Bounds on the magnetization of the Kondo–Heisenberg model on the chain of linked triangles at n = 1

Spin-½ electrons move on an infinite one-dimensional lattice with sites A, B and C in each cell. Each site i also has a localized spin ½, labelled i′. Each cell's bonds, with the far end's cell offset in brackets, are of three types:
  α (in triangles): A–B, B–C, with t = 1, J′ = 0.5
  β (in triangles): A–C, with t = 1, J′ = 0.5
  γ (links): C–A(1), with t = 0.5, J′ = 0.12
Coordination numbers are 3 for A and C, and 2 for B.

  H = Σ_bonds [−t T_ij + J′ S_i′·S_j′] + Σ_sites J_K S_i·S_i′,

with T_ij = Σ_σ (c†_iσ c_jσ + h.c.), n_i = n_i↑ + n_i↓ and S_i the spin at i. Here J_K = 0.5. There is n = 1 electron per site. Let m be twice the total Sᶻ per site, and e(m) the lowest energy per site at that m. How large can m be in a ground state, with and without a field term −b m?

Bounds are rounded outwards (lower ones down, upper ones up), the lines' intercepts down and trial values Φ up. Percentages come from the printed numbers, and the percentage of saturation is rounded up.

Lower bounds come from Anderson's argument. In a symmetry-averaged state equivalent terms have equal means, so one cell of H − μ Σ n_i − 2bSᶻ has the same mean as any cluster operator h with the same total coefficient for each type of term. That mean is at least the lowest level of h over all particle numbers, or the sum of these if several clusters share h. The equivalent sites are A ~ C. The coefficients are optimized on the sites A0 B0 C0 (I) and B0 C0 A1 (II), and then on C0 A1 B1 C1 A2, there with T_ij and S_i·S_j allowed on further pairs, in 5 s a point. Sites are named by position, so B1 is site B of cell 1. Upper bounds are from matrix-product states of bond dimension up to 56. The gap between the two is given relative to the energy 0.966 that the lowest trial state gains over uncorrelated sites, filled at random so as to minimize just the on-site terms. These have energy −0.375.

At m = 1/3, with sites numbered from 1 as listed, the coefficients on three sites, at μ = 0.75 and b = 0.19, round to
  h on I = −1.84(T_12 + T_23)/2 − T_13 + 0.51(S_1·S_1′ + S_3·S_3′)/2 + 0.49 S_2·S_2′ + 0.99(S_1′·S_2′ + S_2′·S_3′)/2 + 0.5 S_1′·S_3′ − 1.86(n_1 + n_3)/2 − 0.73 n_2 − 0.27(Sᶻ_1 + Sᶻ_3)/2 − 0.49(Sᶻ_1′ + Sᶻ_3′)/2 − 0.4 Sᶻ_2 − 0.38 Sᶻ_2′.
  h on II = −0.16 T_12 − 0.5 T_23 + 0.41 S_2·S_2′ + 0.08 S_3·S_3′ + 0.01 S_1·S_1′ + 0.01 S_1′·S_2′ + 0.12 S_2′·S_3′ + 0.19 n_2 + 0.17 n_3 − 0.02 n_1 − 0.32 Sᶻ_2 − 0.17 Sᶻ_3 − 0.15 Sᶻ_2′ − 0.12 Sᶻ_3′ + 0.02 Sᶻ_1.
With 0, 1, 2, … electrons the lowest levels are about −0.57, −3.40, −6.100, −6.111, −6.086, −5.97, −5.75 on I; −0.11, −0.62, −0.844, −0.846, −0.841, −0.30, 0.57 on II. The proved minima give e ≥ [−6.1115 − 0.8465 + 0.75 × 3 + 0.19]/3 = −1.506.

At m = 5/3, the coefficients on three sites, at μ = −0.43 and b = 2.05, round to
  h on I = −2(T_12 + T_23)/2 − T_13 + 0.2(S_1·S_1′ + S_3·S_3′)/2 − 0.48 S_2·S_2′ + 0.98(S_1′·S_2′ + S_2′·S_3′)/2 + 0.5 S_1′·S_3′ + 0.85(n_1 + n_3)/2 + 0.67 n_2 − 5.8(Sᶻ_1 + Sᶻ_3)/2 − 2.77(Sᶻ_1′ + Sᶻ_3′)/2 − 3.13 Sᶻ_2 − 1.29 Sᶻ_2′.
  h on II = −0.5 T_23 + 0.4 S_2·S_2′ + 0.4 S_3·S_3′ + 0.98 S_1·S_1′ + 0.02 S_1′·S_2′ + 0.12 S_2′·S_3′ + 0.01 n_2 − 0.24 n_1 − 1.2 Sᶻ_2 − 1.2 Sᶻ_3 − 2.72 Sᶻ_2′ − 2.71 Sᶻ_3′ − 0.97 Sᶻ_1 − 2.81 Sᶻ_1′.
The levels are about −1.66, −4.665, −4.676, −4.676, −4.674, −1.82, 1.38 on I; −4.09, −5.08, −5.560, −5.563, −5.563, −5.550, −4.55 on II. The proved minima give e ≥ [−4.6761 − 5.5635 − 0.43 × 3 + 2.05 × 5]/3 ≥ −0.427. A separate certificate, not shown, has less rounded coefficients, and its own minima over all particle numbers give −0.425.

The table's other lower bounds, including all those on 5 sites, come from separate certificates that are not shown. Unless stated otherwise, what follows uses the better lower bound in each row. Full polarization is m = 2. Each certificate holds at every m, as a line of slope b below e(m).
m | lower bound, 3 sites | lower bound, 5 sites | upper bound | gap | the better bound's line
0 | −1.561 | −1.395 | −1.341 | 5.6% | −1.395
1/3 | −1.506 | −1.372 | −1.310 | 6.4% | −1.414 + 0.126m
2/3 | −1.432 | −1.293 | −1.248 | 4.7% | −1.558 + 0.397m
1 | −1.272 | −1.147 | −1.107 | 4.1% | −1.619 + 0.472m
4/3 | −1.110 | −0.965 | −0.948 | 1.8% | −2.329 + 1.023m
5/3 | −0.425 | −0.425 | −0.395 | 3.1% | −3.849 + 2.054m
The fully polarized state is a single product state, with e(2) = 0.26 exactly.

Without a field, no line may lie above a trial energy at the ground state's m. Here the state with m = 0 reaches −1.341, so m ≤ (−1.341 + 1.558)/0.397 ≤ 0.55. That is 28% of saturation at most. By convexity and spin reversal e(0) is the minimum, so full polarization costs at least 0.260 + 1.341 = 1.601 and at most 0.260 + 1.395 = 1.655 per site. To beat the state with m = 5/3, saturation needs b ≥ (0.260 + 0.395)/(1/3) ≥ 1.965.

In a field, m minimizes e − bm. A line a + sm and a trial value Φ of e − bm then require a + (s − b)m ≤ Φ.
  At b = 0.4 the state with m = 2/3 reaches −1.514, so m ≥ (−1.514 + 1.414)/(0.126 − 0.4) ≥ 0.36 and m ≤ (−1.514 + 2.329)/(1.023 − 0.4) ≤ 1.31.
  At b = 0.8 the state with m = 4/3 reaches −2.014, so m ≥ (−2.014 + 1.619)/(0.472 − 0.8) ≥ 1.20 and m ≤ (−2.014 + 2.329)/(1.023 − 0.8) ≤ 1.42.
  At b = 1.2 the state with m = 4/3 reaches −2.548, so m ≥ (−2.548 + 1.619)/(0.472 − 1.2) ≥ 1.27 and m ≤ (−2.548 + 3.849)/(2.054 − 1.2) ≤ 1.53.
  At b = 1.6 the state with m = 4/3 reaches −3.081, so m ≥ (−3.081 + 2.329)/(1.023 − 1.6) ≥ 1.30 and m ≤ (−3.081 + 3.849)/(2.054 − 1.6) ≤ 1.70.

Convexity also brackets the field that holds a given m between chords (lower limits under 0.01 are left out):
  m = 1/3: b ≤ (−1.248 + 1.372)/(1/3) ≤ 0.38
  m = 2/3: b ≥ (−1.293 + 1.341)/(2/3) ≥ 0.07 and b ≤ (−0.948 + 1.293)/(2/3) ≤ 0.52
  m = 1: b ≥ (−1.147 + 1.248)/(1/3) ≥ 0.30 and b ≤ (−0.948 + 1.147)/(1/3) ≤ 0.60
  m = 4/3: b ≥ (−0.965 + 1.107)/(1/3) ≥ 0.42 and b ≤ (−0.395 + 0.965)/(1/3) ≤ 1.71
  m = 5/3: b ≥ (−0.425 + 0.948)/(1/3) ≥ 1.56 and b ≤ (0.260 + 0.425)/(1/3) ≤ 2.06